Moment hierarchy for a compass–Heisenberg-type model on a six-coordinated hexagonal net, K = (−1, −1), J = 0.3

Spins 1/2 with Pauli matrices σ = (X, Y, Z) sit on an infinite six-coordinated hexagonal net. Its 3D cell has six sites (A1 to A6), and A2(0,−1,0) is A2 shifted by (0,−1,0) cells. Each cell's 18 bonds form two symmetry classes:
class 1, K₁ = −1: x-bonds A1–A2, A1–A2(0,−1,0), A1–A3, A1–A3(−1,−1,0), A2–A3, A2–A3(−1,0,0), A4–A5, A4–A5(−1,0,0), A4–A6, A4–A6(0,1,0), A5–A6, A5–A6(1,1,0) (making sheets)
class 2, K₂ = −1: y-bonds A1–A5, A2–A6, A3–A4; z-bonds A1–A4(0,−1,−1), A2–A5(−1,0,−1), A3–A6(1,1,−1) (making chains)
H = Σ K σᵞᵢσᵞⱼ + J Σ σᵢ·σⱼ counts each bond once, with J = 0.3. Here γ is the bond's own axis. Bound the ground-state energy per site, e.

Bounds and proved ranges are rounded outwards (lower ends down, upper ends up), and a tiny safety margin can shift even round values. Gaps and percentages come from the printed numbers.

Let k₁, k₂ be the means of ⟨σᵞσᵞ⟩ over each class and c₁, c₂ those of ⟨σ·σ⟩ over each class. Then e = −2k₁ − k₂ + 0.6 c₁ + 0.3 c₂. A symmetry that permutes the bonds' axes permutes X, Y and Z with them, by a rotation that includes time reversal if the permutation is odd. One bond is diagonal in Bell states, with levels 0.1, 1.3, −0.7, −0.7. Term by term, e ≥ −3 × 0.7 = −2.1000.

Any state bounds e from above. These repeat a unit along the given cell vectors, perhaps with commuting or disjoint gates on top, so that interval arithmetic can evaluate them on the infinite lattice.
optimized unit | repeated by | e ≤
six unentangled spins | (1,0,0) (0,1,0) (0,0,1) | −1.7 + 10⁻⁶
six spins with 18 commuting gates exp(−iθSᶻSᶻ), one a bond, in local axes | (1,0,0) (0,1,0) (0,0,1) | −1.7128
one 12-site cluster | (1,2,0) (1,0,0) (0,0,1) | −1.7065
one 12-site cluster joined by one 4-site, two 3-site and one 2-site gate | (1,2,0) (1,0,0) (0,0,1) | −1.7098

The matrix ⟨P†Q⟩ over any list of operators is positive semidefinite in every state. A ground state averaged over symmetries keeps its energy, so entries can be equated under translations and 12 point operations, and many vanish or coincide by spin symmetries and time reversal. Optimizing over the remaining entries, or moments, is a semidefinite program, whose dual certificate is verified in interval arithmetic. The list is centred on A1, with 1 included, and reach is the sum of an operator's sites' distances from the centre, in bonds. For example, with A1, A2, A5, A4(0,−1,−1) as sites 0 to 3, the matrix's real part includes
P \ Q | X₀ | X₁ | X₂ | iZ₀Y₂ | iZ₀Y₃
X₀ | 1 | k₁ | ⟨X₀X₂⟩ | k₂ | ⟨Y₀Y₃⟩
X₁ | k₁ | 1 | ⟨X₁X₂⟩ | 0 | 0
X₂ | ⟨X₀X₂⟩ | ⟨X₁X₂⟩ | 1 | −⟨Y₀Y₃⟩ | 0
iZ₀Y₂ | k₂ | 0 | −⟨Y₀Y₃⟩ | 1 | ⟨Y₂Y₃⟩
iZ₀Y₃ | ⟨Y₀Y₃⟩ | 0 | 0 | ⟨Y₂Y₃⟩ | 1

rung | operators added (how many) | moments | e ≥ | relative gap to −1.7128 | uncertified k₁, k₂, c₁, c₂ | seconds
1 | X, Y, Z to reach 1 (21); H's own bond strings to reach 1 (18) | 27 | −1.7238 | 0.64% | 0.98, 0.12, 0.97, −0.75 | <0.1
2 | X, Y, Z to reach 3 (279); H's own bond strings to reach 2 (24) | 640 | −1.7238 | 0.64% | 0.98, 0.12, 0.97, −0.75 | 0.3
3 | other Pauli strings on bonds to reach 2 (48) | 695 | −1.7157 | 0.17% | 0.99, 0.08, 0.98, −0.84 | 0.5
4 | X, Y, Z to reach 4 (651); other Pauli strings on bonds to reach 4 (252) | 3720 | −1.7153 | 0.15% | 0.99, 0.08, 0.99, −0.84 | 22

Starting from rung 3's −1.7157, each group of operators is either dropped or extended by one shell, and the extensions' gains were used to choose rung 4:
operators | e ≥ if dropped | next reach (how many) | moments | e ≥ if extended
X, Y, Z | −1.7238 | 4 (651) | 1444 | −1.7153
H's own bond strings | −1.7157 | 3 (102) | 1925 | −1.7157
other Pauli strings on bonds | −1.7238 | 3 (204) | 2339 | −1.7154

Rung 4 raises the −2.1000 found by hand to −1.7153, with a separate certificate that isn't printed. So −1.7153 ≤ e ≤ −1.7128, which is 0.0128 to 0.0153 below the unentangled state's −1.7. Minimizing and maximizing a mean under rung 3 and e ≤ −1.7128 bounds it too.
symmetry-averaged mean | rung 4, uncertified | best trial state | proved range
k₁ | 0.989 | 0.992 | 0.975 to 0.997
k₂ | 0.076 | 0.064 | 0.044 to 0.113
c₁ | 0.986 | 0.992 | not run
c₂ | −0.843 | −0.867 | −0.909 to −0.765

At other values of J, rung 3 and a state with commuting gates, its repeating unit and angles chosen afresh for each row, give these bounds, beside the rung's uncertified means:
J | e ≥ | e ≤ | relative gap | k₁ | k₂ | c₁ | c₂
−0.3 | −2.9526 | −2.9452 | 0.25% | 0.98 | 0.11 | 0.98 | 0.99
−0.1 | −2.3629 | −2.3552 | 0.33% | 0.97 | 0.13 | 0.98 | 0.98
0.1 | −1.9491 | −1.9429 | 0.32% | 0.97 | 0.12 | 0.97 | −0.74
0.5 | −1.5001 | −1.4999 | 0.013% | 1.00 | 0.00 | 1.00 | −1.00
0.7 | −1.3744 | −1.3208 | 4.1% | 0.62 | −0.22 | 0.43 | −1.37
1.1 | −2.4295 | −2.0103 | 21% | −0.19 | −0.49 | −0.78 | −1.43